Stability against breakup of charges (+3, +3, −2, −2) of masses (2, 2, 1, 1)

Four point charges move in continuous three-dimensional space, with H = Σ pᵢ²/2mᵢ + Σᵢ<ⱼ qᵢqⱼ/rᵢⱼ and ħ = 1. Particles 1 to 4 have charges +3, +3, −2, −2 and masses 2, 2, 1, 1. E is the bottom of the spectrum, at zero total momentum, with identical particles symmetric in space. Labels such as 13 name groups of particles. Is there a bound state, and by how much?

All bounds are rounded outwards (lower ones down, upper ones up). Percentages come from the printed numbers and, except the first trial function's, are rounded down.

By the HVZ theorem the continuum starts at the lowest breakup into two fragments. A trial energy proves binding only against lower bounds on those. A fragment with no attraction counts as 0, and a pair with attraction −g/r and ν = 1/mᵢ + 1/mⱼ has −g²/(2ν). Triples are bounded below by a verified local energy (Barta) or by their pairs. Upper bounds come from Gaussians or from their own breakups. Rounded outwards:
13, 14, 23, 24: g = 6, ν = 1.5, energy −12
123, 124: [−12.0172, −12.0000], not shown to be below its pair 13
134, 234: [−15.5754, −15.5336], at least 29% below its pair 13

The breakups, up to symmetry, are:
fragments | their charges | energy
13 + 24 | +1, +1 | −24
134 + 2 | −1, +3 | [−15.5754, −15.5336]
123 + 4 | +4, −2 | [−12.0172, −12.0000]
12 + 34 | +6, −4 | 0
The lowest is 13 + 24.

A first trial function is exp(−Σ aᵢⱼrᵢⱼ²), with a₁₃ = a₁₄ = a₂₃ = a₂₄ = 1.7 and the rest zero. Its kinetic energy is (3/2)Σaν ≈ (3/2)(4 × 1.7 × 1.5) ≈ 15.30. Each ⟨1/r⟩ is √(8/(πΩ)), where Ω is the pair's resistance in a network of conductances aᵢⱼ: Ω₁₂ = 0.5882, Ω₁₃ = Ω₁₄ = Ω₂₃ = Ω₂₄ = 0.4412, Ω₃₄ = 0.5882. The potential energy is 9 × 2.081 − 24 × 2.402 + 4 × 2.081 ≈ −30.60. The total, about −15.30, is 36% short of −24.0000.

Sums of such Gaussians, symmetrized and with every aᵢⱼ locally optimized as a random search adds terms, under a growing cap on their widths, give in ball arithmetic the upper bounds U. Margins are relative, and rounded down.
Gaussians | U | margin below −24.0000 | seconds
1 | −21.36 | −11.0% | 0.05
3 | −23.49 | −2.13% | 0.2
8 | −23.74 | −1.09% | 0.5
20 | −23.7867 | −0.889% | 1.0
60 | −23.9176 | −0.344% | 2.2
200 | −23.9752 | −0.104% | 11

The best U stays 0.025 above the fragments' upper bound, with ⟨r₃₄⟩ = 47 in the last trial state. So no binding is found, though these bounds don't exclude it. A separate splitting of H into triples gives E ≥ −26.153, so the binding energy is at most 2.16.